Two qubits with XY exchange, and two modes with transverse and bond coupling

With Pauli matrices X, Y, Z and untruncated oscillators a and b, in units of a's quantum,
H = 0.25(X₁X₂ + Y₁Y₂) + a†a + b†b + 0.6X₂(a + a†) + 0.15(X₁X₂ + Y₁Y₂)(b + b†).
Bound the ground energy E from below, by sums of squares and by constraints on the ground state's moments.

Bounds are rounded outwards (lower ones down, upper ones up). Gaps and percentages come from the printed numbers, unless stated otherwise.

H is real and commutes with X₁X₂ and Y₁Y₂(−1)^(a†a). A Ritz state with up to 8 quanta gives E ≤ −0.82885404, which is S ≈ 0.329 below the uncoupled level at −0.500. Dropping the squares A†A with A = 0.6X₂ + a and A†A with A = 0.15(X₁X₂ + Y₁Y₂) + b leaves −0.405 + 0.25(X₁X₂ + Y₁Y₂) + 0.045Z₁Z₂, so E ≥ −0.9500, a gap of 0.37 S.

Any other squares A†A may be dropped too, if what remains acts on the qubits alone. Letting A combine a, a†, b, b† and qubit operators of the same symmetry gives −0.8563, closing 77% of that gap. Further terms in A, the best pair first, with the runners-up in brackets:
Y₁Y₂a and Y₁Y₂a†: −0.8384, 92% closed (in their place, the pair with Z₁Z₂a would reach about −0.8384 and that with iY₁Z₂b −0.8492).
X₁b and X₁b†: −0.8314, 98% closed (in their place, the pair with X₂b would reach about −0.8314 and that with iY₁Z₂b −0.8314).

Pruned and rounded, such a certificate is H = R + Σ Qᵢⱼvᵢ†vⱼ, with Q positive semidefinite and given by its lower triangle:
v = (X₂, iY₁Z₂, iZ₁Y₂, a, a†, X₁b, X₁b†, Y₁Y₂a, Y₁Y₂a†),
Q = [0.097; 0.169, 0.479; 0.026, 0.043, 0.057; 0.002, −0.132, −0.001, 0.292; 0.016, 0.07, −0.001, −0.06, 0.018; 0.16, 0.031, 0.15, 0.006, −0.015, 0.997; −0.01, −0.031, 0, 0.015, −0.006, 0, 0.003; −0.215, −0.513, −0.004, 0.018, −0.06, 0.006, 0.033, 0.671; −0.013, −0.069, 0.004, 0.06, −0.018, 0.033, 0.006, 0.06, 0.019].
Expanding reproduces H's terms with oscillators, for example:
X₂a: 0.002 + 0.016 + 0.513 + 0.069 = 0.6
X₁X₂b: 0.16 − 0.01 = 0.15
Y₁Y₂b: 0.15
a†a: 0.292 + 0.018 + 0.671 + 0.019 = 1
b†b: 0.997 + 0.003 = 1
X₁a: 0.004 − 0.004 = 0
iY₁Z₂a: −0.215 + 0.013 + 0.132 + 0.07 = 0
iZ₁Y₂a: 0.001 − 0.001 = 0
Z₁Z₂b: −0.031 + 0.031 = 0
a²: −0.06 + 0.06 = 0
What remains is R = −0.673 + 0.164X₁X₂ − 0.052(Y₁Y₂ − Z₁Z₂), whose lowest eigenvalue gives E ≥ −0.837. This short version closes 93% of the first gap.

Allowing every A that is linear in the oscillators is the same as minimizing ⟨H⟩ over moments of degree 2 with all ⟨A†A⟩ ≥ 0, and gives −0.8312. An eigenstate also has ⟨[H, O]⟩ = 0, which that optimum violates. Of the most violated cases, these four gain most, with shares from unrounded bounds:
[H, X₂a] = −0.6 − X₂a − 0.5iY₁Z₂a − 0.3i(Y₁Z₂ab + Y₁Z₂b†a) has the mean 0.013. Imposed alone, it closes 5.7% of what is left.
[H, X₁a] = −0.6X₁X₂ − X₁a − 0.5iZ₁Y₂a − 0.3i(Z₁Y₂ab + Z₁Y₂b†a) has the mean −0.013. Imposed alone, it closes 5.7% of what is left.
[H, iZ₁Y₂a] = −0.6Z₁Z₂ − 0.5X₁a − iZ₁Y₂a − 0.3(X₁ab + X₁b†a) − 1.2(Z₁Z₂a² + Z₁Z₂a†a) has the mean 0.012. Imposed alone, it closes 1.1% of what is left.
[H, iY₁Z₂a] = 0.6Y₁Y₂ − 0.5X₂a − iY₁Z₂a − 0.3(X₂ab + X₂b†a) + 1.2(Y₁Y₂a² + Y₁Y₂a†a) has the mean −0.012. Imposed alone, it closes 1.1% of what is left.
A ground state has ⟨O†[H, O]⟩ ≥ 0 as well, since O cannot lower its energy. The cases that limit the fourth moments are
O = a²: ⟨1.2X₂a†²a + 2a†²a²⟩ ≤ 0.
O = ab: ⟨0.6X₂a†b†b + 0.15(X₁X₂a†b†a + Y₁Y₂a†b†a) + 2a†b†ab⟩ ≤ 0.
O = b²: ⟨0.3(X₁X₂b†²b + Y₁Y₂b†²b) + 2b†²b²⟩ ≤ 0.

In the table O runs over the products whose commutator fits the degree, and ⟨Oᵢ†[H, Oⱼ]⟩ is a positive matrix.
constraints | moments | lower bound | gap/S | time
degree 2: squares | 35 | −0.8312 | 0.0071 | 20 ms
and [H, O] | 35 | −0.8307 | 0.0056 | 20 ms
and O†[H, O] | 35 | −0.8307 | 0.0056 | 40 ms
degree 4: squares alone | 151 | −0.8312 | 0.0071 | 0.1 s
and O†[H, O] for O = a², ab, b² | 151 | −0.828874 | 6.1e-5 | 90 ms
and [H, O] | 151 | −0.828870 | 4.9e-5 | 0.1 s
and O†[H, O] | 151 | −0.82885462* | 1.8e-6 | 0.2 s
*Proved, but the solver was too inaccurate to tell whether these constraints give more.
Squares of degree 4 alone gain nothing, as their quartic terms cannot cancel. The solver's residuals are bounded with the ground state's ‖aᵏψ‖ ≤ 0.6ᵏ and ‖bᵏψ‖ ≤ 0.3ᵏ, which follow from taking those powers for O. Maximizing ⟨H⟩ under the last row's constraints gives E ≤ −0.8288533 with no trial state.

With ⟨H⟩ held below the Ritz bound, the sixth row encloses these moments of the equal mixture of ground states:
moment | first row's optimum (uncertified) | proved
⟨X₁X₂⟩ | −1.000 | [−1.0000, −0.9999]
⟨Y₁Y₂⟩ | −0.724 | [−0.7259, −0.7258]
⟨X₂a⟩ | −0.443 | [−0.4322, −0.4321]
⟨X₁X₂b⟩ | −0.259 | [−0.2589, −0.2588]
⟨Y₁Y₂b⟩ | −0.212 | [−0.2124, −0.2123]
⟨a²⟩ | 0.266 | [0.2592, 0.2594]
⟨a†a⟩ | 0.204 | [0.1941, 0.1942]
⟨b†b⟩ | 0.068 | [0.0683, 0.0685]